Heat-bath dynamics of a solid-on-solid interface between two walls

Each site of an infinite chain has a height from 0 to 3. There may be no step of size 2 and no step of size 3. A configuration's weight has a factor 2 for each step of size 1. At rate 1 each site is redrawn given all the others. Bound the generator's gap Δ in equilibrium.

All bounds are rounded outwards (lower ones down, upper ones up). The percentage width comes from the printed bounds, as does the percentage after “at least”, which is rounded down.

Minus the generator is H = Σhᵢ, with projectors hᵢ = 1 − (conditional average over site i). In each context, with a dot for that site, the odds of 0:1:2:3 are
1:4:0:0 in 0·0
1:1:0:0 in 0·1 1·0
4:1:4:0 in 1·1
0:1:1:0 in 1·2 2·1
0:4:1:4 in 2·2
0:0:1:1 in 2·3 3·2
0:0:4:1 in 3·3
Elsewhere its value is forced.
The moves connect all fillings of 3 or more sites, so only constants are invariant.

H² is H plus anticommutators, and only nearby ones can be negative. They obey {hᵢ,hⱼ} ≥ −c(hᵢ + hⱼ), with c the largest canonical correlation below 1 between the two sites, given the rest. The leading cases, one for each nonzero value:
context | joint weights | c²
0··0 | [[1,4,0,0], [4,4,0,0], [0,0,0,0], [0,0,0,0]] | 12²/(5·8·5·8) = 9/100
0··1 | [[1,1,0,0], [4,1,4,0], [0,0,0,0], [0,0,0,0]] | 37/180
0··2 | [[0,1,0,0], [0,1,1,0], [0,0,0,0], [0,0,0,0]] | 1²/(1·2·2·1) = 1/4
So c ≤ 1/2: H² ≥ (1 − 2c)H just fails.

The transfer matrix on 0, 1, 2, 3 is [[1,2,0,0], [2,1,2,0], [0,2,1,2], [0,0,2,1]]. From (x² − 5)(x² − 4x − 1) = 0 its top eigenvalue is 2 + √5, with eigenvector (1, 1.618, 1.618, 1). Unrounded, these give P(00) = 0.0326, P(01) = 0.1056, P(10) = 0.1056, P(11) = 0.0854, P(12) = 0.1708, P(21) = 0.1708, P(22) = 0.0854, P(23) = 0.1056, P(32) = 0.1056, P(33) = 0.0326.

Upper bounds. A test function Σₓe^(ikx)uₓ gives Δ ≤ f/S, its Dirichlet form over its variance, per site. Below, [w] is 1 where the string w occurs and 0 elsewhere. For u = height at k = 0, f sums probability × rate × |change|² over one direction of each move that contributes: 0(1→0)0 0.0308 × 1/5 × 1; 0(1→0)1 0.0249 × 1/2 × 1; 1(1→0)0 0.0249 × 1/2 × 1; 1(1→0)1 0.0202 × 4/9 × 1; 1(2→0)1 0.0807 × 4/9 × 4; 1(2→1)1 0.0807 × 1/9 × 1; 1(2→1)2 0.0403 × 1/2 × 1; 2(2→1)1 0.0403 × 1/2 × 1; 2(2→1)2 0.0202 × 4/9 × 1; 2(3→1)2 0.0807 × 4/9 × 4; 2(3→2)2 0.0807 × 1/9 × 1; 2(3→2)3 0.0249 × 1/2 × 1; 3(3→2)2 0.0249 × 1/2 × 1; 3(3→2)3 0.00770 × 4/5 × 1. S is the Fourier sum of the covariances at all distances, and both come from unrounded values. The best few distinct bounds from each length of string, with k the best multiple of π/2 or π/3 for each u:
u | mean | covariance at distance 0, 1, … | k | S | f | Δ ≤
height | 1.50 | 0.803, 0.421, 0.224 | 0 | 2.59 | 0.425 | 0.165
[1] | 0.362 | 0.231, −0.0455, 0.0506 | π | 0.49496 | 0.13414 | 0.272
[0] − [3] | 0 | 0.276, 0.0652, 0.0770 | 0 | 0.671 | 0.152 | 0.227
[1] − [2] | 0 | 0.724, −0.171, 0.202 | π | 1.756 | 0.3848 | 0.220
[01] | 0.106 | 0.0944, −0.0111, 0.0124 | 0 | 0.106 | 0.0510 | 0.482
[12] | 0.171 | 0.142, −0.0292, 0.00890 | π | 0.256 | 0.170 | 0.665
Optimizing u on 2, 3, 4, 5 sites (6, 16, 42, 110 parameters, 0.08 s) gives Δ ≤ 0.163, 0.1553, 0.1540, 0.1537 at k = 0.

Lower bounds. Let εₘ be the least nonzero level of m consecutive terms with the worst fixed boundary. Terms more than 1 apart commute, so their products are ≥ 0, and ‖h‖ ≤ 1. Squaring the block and adding its translates, as Knabe did, then gives Δ ≥ (mεₘ − 1)/(m − 1). Gosset and Mozgunov's weights j(m + 1 − j) on the terms give (28/27)(ε₆ − 3/28) at m = 6. A semidefinite program also finds a γ for which H² − γH splits into positive m-term pieces and positive distant products, so Δ ≥ γ.
m | largest matrix | εₘ ≥ | that boundary | Knabe | Gosset–Mozgunov | unknowns in the program | γ | seconds
2 | 7 | 1/2 | 0…2 | none | none | 14 | none | 0.04
3 | 18 | 0.2928 | 0…3 | none | none | 136 | none | 0.06
4 | 46 | 0.2585 | 1…1 | 0.0113 | 0.0696 | 1038 | 0.125 | 0.7
5 | 119 | 0.2247 | 1…2 | 0.0308 | 0.0895 | 7392 | 0.1485 | 68
6 | 309 | 0.2108 | 1…1 | 0.0529 | 0.107 | – | not run | 0.5

So 0.1485 ≤ Δ ≤ 0.1537, a width of 3.4% of the upper bound. The level ε₆ exceeds Δ by at least 37%.